Relaxation rate of a birth–death process with division

A count n = 0, 1, 2, … rises by one at rate b(n) = 6 + 2n (inflow + division) and falls by one at rate d(n) = 2n + 0.05n(n − 1)(n − 2) (decay + three-body loss). Bound the generator's gap Δ, with no cut-off on n.

Bounds are rounded outwards (lower ones down, upper ones up), and the constant B in Hardy's inequality is rounded up. Percentages come from the printed bounds.

For any observable f, the differences f(n+1) − f(n) decay under a tridiagonal matrix whose row n is −d(n), a(n) = b(n) + d(n+1), −b(n+1). Constants drop out, so its lowest level is Δ. A positive trial vector with successive ratios v(n) gives Chen's Barta-type bound Δ ≥ inf κ(n), κ = a(n) − d(n)/v(n−1) − b(n+1)v(n).
With v = 1, κ = 0.15n² − 0.15n, and runs 0, 0, 0.3, 0.9, 1.8, 3, …. Its least value is at n = 0, and gives no bound.

From π(n+1)/π(n) = b(n)/d(n+1), the equilibrium π runs 0.013, 0.040, 0.079, 0.126, 0.164, 0.177, 0.157, 0.115, 0.070, 0.036, 0.015, 0.0056, …, with median 5. Hardy's inequality gives Δ ≥ 1/(4B), where B is the largest product of a tail's probability and the resistance Σ1/(πb) between it and the median. From the unrounded π, the largest on each side are 0.132 × 2.36 for n ≤ 2 and 0.245 × 0.708 for n ≥ 7. So Δ ≥ 1/(4 × 0.312) ≥ 0.801.

To force κ ≥ x, take p(n) = b(n+1)v(n) from the pivots p(n) = a(n) − x − b(n)d(n)/p(n−1):
n | b | d | a | p at x = 2.37, rounded down | at 2.39, up
0 | 6 | 0 | 8 | 5.63 | 5.61
1 | 8 | 2 | 12 | 6.788 | 6.758
2 | 10 | 4 | 16.3 | 8.037 | 7.992
3 | 12 | 6.3 | 21.2 | 9.423 | 9.351
4 | 14 | 9.2 | 27 | 10.96 | 10.84
5 | 16 | 13 | 34 | 12.65 | 12.43
6 | 18 | 18 | 42.5 | 14.51 | 14.05
7 | 20 | 24.5 | 52.8 | 16.66 | 15.54
8 | 22 | 32.8 | 65.2 | 19.51 | 16.38
9 | 24 | 43.2 | 80 | 24.48 | 14.32
10 | 26 | 56 | 97.5 | 35.65 | −6.565
11 | 28 | 71.5 | 118 | – | –
As p(10) ≥ b(11), continue with v = 1. Then κ(11 + j) − 2.37 ≥ 0.15j² + 3.15j + 14.13 ≥ 0, so Δ ≥ 2.37. The pivot −6.565 shows that a finite block has a level at or below 2.39, so Δ ≤ 2.39.

The same two tests, with x optimized:
pivots kept | tail v | Δ ≥ | Δ ≤ | width over the best upper bound | seconds
2 | 1 | none | 5.53 | – | 0.04
4 | 1 | 0.574 | 3.61 | 128% | 0.04
6 | 1 | 1.59 | 2.84 | 53% | 0.03
9 | 1 | 2.334 | 2.437 | 4.3% | 0.03
11 | 1 | 2.3767 | 2.3870 | 0.43% | 0.04
13 | 1 | 2.37993 | 2.38055 | 0.026% | 0.03
15 | 1 | 2.38008 | 2.38011 | 0.0013% | 0.03

So 2.38008 ≤ Δ ≤ 2.38011, a width of 0.0013% of the upper bound. Hardy reaches 34% of that bound. The test function n has ⟨b⟩/Var n ≈ 16.0/4.88, about 1.38 times that bound (uncertified).